Casimir bounds for spins 1 on a polyhedron of 14 triangles and 2 quadrilaterals

All 11 sites have spin s = 1. H = Σ J Sᵢ·Sⱼ over 25 bonds:
J = 1 on the path 1–2–…–11, 1–3, 1–6, 2–4, 2–5, 2–6, 3–7, 3–11, 4–9, 4–11, 5–8, 5–9, 6–8, 7–11, 8–10, 9–11
Bound E₀, the lowest of its 177,147 energies, by splitting H into solvable pieces.

Bounds are rounded outwards (lower ones down, upper ones up). Gaps, the slack and its shares come from the printed numbers.

If H is a sum of pieces, E₀ is at least the sum of their lowest eigenvalues. S(A) sums the spins on the sites A, so S(A)² = Σ s(s+1) + 2Σ Sᵢ·Sⱼ. Two such spins of sizes a and b, coupled to c (written a ⊗ b → c), have S(A)·S(B) = [c(c+1) − a(a+1) − b(b+1)]/2. Images are under the 4 symmetries generated by (3 6)(4 5)(8 11) and (1 10)(2 9)(3 8)(4 5)(6 11).

Minimizing each bond, E₀ ≥ −25×1×(1 + 1) = −50. That would need S₂·S(1,3,4,5,6) = −5×2 = −10, below its minimum −6.

A star is a site with some of its neighbours. A linear program shares the couplings among stars:
  0.5 S₂·S(1,3,4,5,6) ≥ −0.5×1×(5 + 1) = −3; likewise S₉·S(4,5,8,10,11)
  0.5 S₃·S(1,2,4,7,11) ≥ −0.5×1×(5 + 1) = −3; likewise S₆·S(1,2,5,7,8), S₈·S(5,6,7,9,10) and S₁₁·S(3,4,7,9,10)
  0.5 S₄·S(2,3,5,9,11) ≥ −0.5×1×(5 + 1) = −3; likewise S₅·S(2,4,6,8,9)
  0.5 S₇·S(3,6,8,11) ≥ −0.5×1×(4 + 1) = −2.5
  0.5 S₁·S(2,3,6) ≥ −0.5×1×(3 + 1) = −2; likewise S₁₀·S(8,9,11)
Pairs in several pieces get their full J: 2×0.5 = 1 on 1–2, 1–3, 2–3, 2–4, 3–4, 3–7, 3–11, 4–5 (and pairs equivalent by symmetry). So E₀ ≥ −2×3 − 4×3 − 2×3 − 2.5 − 2×2 = −30.5. No weights do better: ⟨Sᵢ·Sⱼ⟩ = −2 on 1–2, 4–5; −1 on 1–3, 2–3, 2–4, 3–4; −1.25 on 3–7; −1.75 on 3–11 (and images) obeys all such inequalities at this energy. But it makes S(3,7,11)² = 6 + 2×(−2×1.25 − 1.75) = −2.5, below its minimum 0.

Adding triangles:
  0.5 S₇·S(3,6,8,11) ≥ −0.5×1×(4 + 1) = −2.5
  0.5 S₁·S(3,6) ≥ −0.5×1×(2 + 1) = −1.5; likewise S₁₀·S(8,11)
  0.25 S(1,2,3)² ≥ 0; likewise S(1,2,6)², S(8,9,10)² and S(9,10,11)²
  0.25 S(2,3,4)² ≥ 0; likewise S(2,5,6)², S(4,9,11)² and S(5,8,9)²
  0.25 S(2,4,5)² ≥ 0; likewise S(4,5,9)²
  0.25 S(3,4,11)² ≥ 0; likewise S(5,6,8)²
  0.25 S(3,7,11)² ≥ 0; likewise S(6,7,8)²
Pairs in several pieces get their full J: 2×0.5 = 1 on 1–2, 1–3, 2–3, 2–4, 3–4, 3–7, 3–11, 4–5 (and pairs equivalent by symmetry). Subtract the squares' s(s+1) terms, 10.5×2 = 21. So E₀ ≥ −2.5 − 2×1.5 − 21 = −26.5. Bicliques such as S(3,6)·S(1,2,7) gain nothing.

Any state's mean energy bounds E₀ from above. A collinear state with 2, 3, 6, 8, 9, 11 down frustrates 2–3, 2–6, 3–11, 4–5, 6–8, 8–9, 9–11 and gives −18×1 + 7×1 = −11. In a coupled state Sᵢ acts as gᵢS(A) (projection theorem), with g = 1 at first. Joining A to B adds the energy K times the product S(A)·S(B), where K = Σ J gᵢgⱼ over the bonds between them:
  Align S(1,5) to 2: g = 1/2.
  Align S(2,3,9) to 3: g = 1/3, inner bonds 1×1 = 1.
  Align S(7,10) to 2: g = 1/2.
  Align S(8,11) to 2: g = 1/2.
  S(2,3,9) with S₄, 3 ⊗ 1 → 2: product (6 − 12 − 2)/2 = −4, K = 3×1×(1/3) = 1, energy −4; g scales by (12 − 4)/6 = 4/3 and −1/3.
  S(7,10) with S(8,11), 2 ⊗ 2 → 1: product (2 − 6 − 6)/2 = −5, K = 4×1×(1/2)×(1/2) = 1, energy −5; g scales by 1/2 and 1/2.
  S(2,3,4,9) with S₆, 2 ⊗ 1 → 3: product (12 − 6 − 2)/2 = 2, K = 1×(4/9) = 4/9, energy 8/9; g scales by (6 + 2)/12 = 2/3 and 1/3.
  S(1,5) with S(2,3,4,6,9), 2 ⊗ 3 → 1: product (2 − 6 − 12)/2 = −8, K = 4×1×(8/27)×(1/2) + 2×1×(1/3)×(1/2) + 1×(−2/9)×(1/2) = 22/27, energy −176/27; g scales by (6 − 8)/2 = −1 and 2.
  S(1…6,9) with S(7,8,10,11), 1 ⊗ 1 → 0: product (0 − 2 − 2)/2 = −2, K = 5×1×(1/4)×(16/27) + 1×(−4/9)×(1/4) + 1×(−1/2)×(1/4) + 2×1×(1/4)×(2/3) = 181/216, energy −181/108.
So E₀ ≤ 1 − 4 − 5 + 8/9 − 176/27 − 181/108 = −551/36, with S = 0.

method | certified E₀ | relative gap to −16.946
25 bonds | ≥ −50.000 | 195%
+ 227 stars | ≥ −30.500 | 80%
+ 14 triangles | ≥ −26.500 | 56%
+ 23 bicliques | ≥ −26.500 | 56%
+ mixtures of S(A)², S(B)², S(A)·S(B) on pairs, ≤ 6 connected sites, stars or bicliques (0.2 s) | ≥ −19.013 | 12%
SDP, ⟨O†O⟩ ≥ 0 for O linear in the spins (20 moments, <0.1 s) | ≥ −24.088 | 42%
SDP, O quadratic (456 moments, 0.4 s) | ≥ −17.597 | 3.8%
collinear | ≤ −11.000 | 35%
coupled | ≤ −15.305 | 9.7%
matrix-product state (51 multiplets kept, S = 0, 1 s) | ≤ −16.946 | 0

Uncertified ⟨Sᵢ·Sⱼ⟩, averaged over images, in the matrix-product state (coupled state in brackets): −0.784 (−0.741) on 1–2, −1.287 (−1.255) on 1–3, 0.253 (0.324) on 2–3, −1.170 (−1.259) on 2–4, −0.860 (−0.549) on 3–4, −0.929 (−0.782) on 3–7, −0.078 (−0.315) on 3–11, 0.747 (0.889) on 4–5. The last split's slack, −16.946 + 26.5 = 9.554, divides among its pieces by how far their means in that state (from unrounded correlations) exceed their minima:
piece | mean | minimum | share with images
0.25 S(2,3,4)² | 0.61 | 0 | 26%
0.25 S(1,2,3)² | 0.59 | 0 | 25%
0.25 S(2,4,5)² | 0.70 | 0 | 15%
0.25 S(3,4,11)² | 0.60 | 0 | 13%
0.25 S(3,7,11)² | 0.53 | 0 | 11%
0.5 S₇·S(3,6,8,11) | −1.86 | −2.5 | 7%
0.5 S₁·S(3,6) | −1.29 | −1.5 | 4%
Rounding makes the shares total 101%.